The electric field gradient at O in nitrite from density matrices under an energy cap

Nitrite, NO₂⁻, lies in the yz plane, with z pointing from N along the bisector of its two equal bonds. It has N–O = 1.26 Å and ∠ONO = 116°. Ĥ is the Coulomb Hamiltonian of 10 electrons (14 more are frozen) in 8 orbitals: 3b₂² 1b₁² 4b₂² 1a₂² 6a₁² of Hartree–Fock (RHF) in aug-cc-pVDZ, and the 3 virtual combinations closest to the STO-3G space. Its rounded integrals define a finite-basis problem, not the continuum one. Energies are in mEh, with totals counted from E(RHF) = −204.120 Eh. The Fock levels are 3b₂ −430 (78% on O), 1b₁ −388 (58% on O), 4b₂ −213 (100% on O), 1a₂ −189 (100% on O), 6a₁ −161 (66% on O), 2b₁ 433 (58% on N), 7a₁ 905 (52% on O) and 5b₂ 955 (54% on N). Percentages are uncertified weights of orbitals on sets of like atoms and, below, of vectors in excitations i → a of the RHF determinant (only the largest are listed).

ψ is the lowest of 318 ¹A₁ states (in C₂v), and A is the electric field gradient at O, Σq(3x² − r²)/r⁵ over all other charges q, about that nucleus, averaged over the 2 such atoms (in a.u.). Operators are projected on these states. Enclose ⟨A⟩ in ψ by semidefinite programs over the 319 elements of the one- and two-electron density matrices, given the electron number N, the spin S and an upper bound U on the energy. Bounds are rounded outwards. Widths are taken from the printed bounds; other table entries, intermediate steps and diagnostics use unrounded values.

The one-electron matrix of A has the rounded eigenvalues −2.04, −1.58, 0.03, 0.04, 0.51, 0.9, 1, 1.25, and the nuclei and frozen electrons add 1.22. Filling the unrounded ones from either end with 5 pairs gives A₋ = −4.9 ≤ A ≤ A₊ = 8.7. Shell by shell, RHF gives 1.217 (nuclei and frozen electrons) + 2×0.552 (3b₂) − 2×0.864 (1b₁) + 2×0.900 (4b₂) − 2×1.580 (1a₂) + 2×0.595 (6a₁) ≈ 0.42. Every state has ⟨O†O⟩ ≥ 0 for O ~ aa (D), a†a† (Q) and a†a (G), and ⟨O†O + OO†⟩ ≥ 0 for aaa (T1) and a†aa (T2). For O ~ a†a that keep its spin and spatial symmetry, the eigenstate ψ also obeys 5 Brillouin equations ⟨[Ĥ, O]⟩ = 0 (B) and, being the lowest, stability, ⟨[O†, [Ĥ, O]]⟩ ≥ 0 (St). So ⟨A⟩ lies between the extremes of A over all density matrices that pass these tests and have ⟨Ĥ⟩ ≤ U; no gap is needed. With U = −85.76, from full CI, verified dual solutions give these intervals, whose widths are in units of 0.244, the distance from RHF's 0.424 to the uncertified true 0.668:
conditions | largest block | seconds | energy ≥ | ⟨A⟩ | width
D and occupations ≤ 2 | 13 | 0.51 | −5986 | [−4.9, 8.7] | 56
DQ | 13 | 0.46 | −471 | [−2.4, 3.5] | 24
DQG | 18 | 1.3 | −94.9 | [0.21, 1.10] | 3.6
DQG + B | 18 | 1.1 | −94.9 | [0.46, 0.85] | 1.6
DQG + T1 + T2 | 132 | 31 | −86.27 | [0.56, 0.78] | 0.90
DQG + T1 + T2 + B | 132 | 27 | −86.27 | [0.634, 0.705] | 0.29

B removes 56% of the DQG width. It cannot raise the energy bound, since the relaxed set is closed under orbital rotations. T1 and T2 take the distance from that bound to U from 9.14 to 0.51, for which a square-root law predicts a width of 0.89×√(0.51/9.14) ≈ 0.21; it is 0.22. Keeping occupations between 0 and 2, DQG + B gives [0.43, 0.87] without D, [0.07, 1.01] without Q and [−2.2, 3.1] without G.

On states of this N and S, with the squares O†O sorted by O's spin, the DQG certificates read, with rounded multipliers, A − 0.21 ⪰ 0.0248(U − Ĥ) + squares, whose mean in ψ includes 46% from singlet G, 19% from triplet Q and 18% from triplet G; and 1.10 − A ⪰ 0.0234(U − Ĥ) + squares, whose mean in ψ includes 48% from singlet G, 18% from triplet Q and 17% from triplet G. DQG's extreme one-electron density matrices (uncertified) differ most in:
element | of A | at the minimum | in ψ | at the maximum
1b₁–2b₁ | 1.02 | −0.054 | 0.090 | 0.239
3b₂–5b₂ | 0.6 | −0.060 | 0.019 | 0.100
6a₁–7a₁ | 0.18 | 0.010 | 0.053 | 0.104
2b₁ | −1.15 | 0.099 | 0.086 | 0.142
The minimum has |⟨[Ĥ, O]⟩| = 160 for the rotation of 1b₁ into 2b₁, and a violated doublet T2 condition, led by a†(7a₁) a(5b₂) a(3b₂). The maximum has |⟨[Ĥ, O]⟩| = 150 for the rotation of 1b₁ into 2b₁, and a violated doublet T2 condition, led by a†(1b₁) a(1b₁) a(2b₁).

Looser caps give these intervals, beside the extremes over genuine states under the same cap:
cap U | all ¹A₁ states (uncertified) | DQG | DQG + B | DQG + B + St
none | – | [−4.9, 8.7] | [−3.8, 8.7] | [−3.5, 8.7]
0 (RHF) | [−0.7, 1.9] | [−0.9, 2.0] | [−0.5, 1.4] | [−0.5, 1.4]
−80.0 (CISD) | [0.32, 1.01] | [0.0, 1.3] | [0.39, 0.90] | [0.39, 0.90]
−85.76 (full CI) | [0.654, 0.682] | [0.21, 1.10] | [0.46, 0.85] | [0.46, 0.85]

Under the RHF and CISD caps, DQG + B gives a narrower interval than perfect knowledge of which density matrices belong to states would. With no cap, B and St leave 90% of DQG's interval, and B alone 92%. The RHF value, 0.4236, is first excluded by DQG + B, and DQG + T1 + T2 + B proves that correlation in this space raises ⟨A⟩ by 0.210 to 0.282 a.u. ⟨A⟩ is positive, as DQG is the first to prove.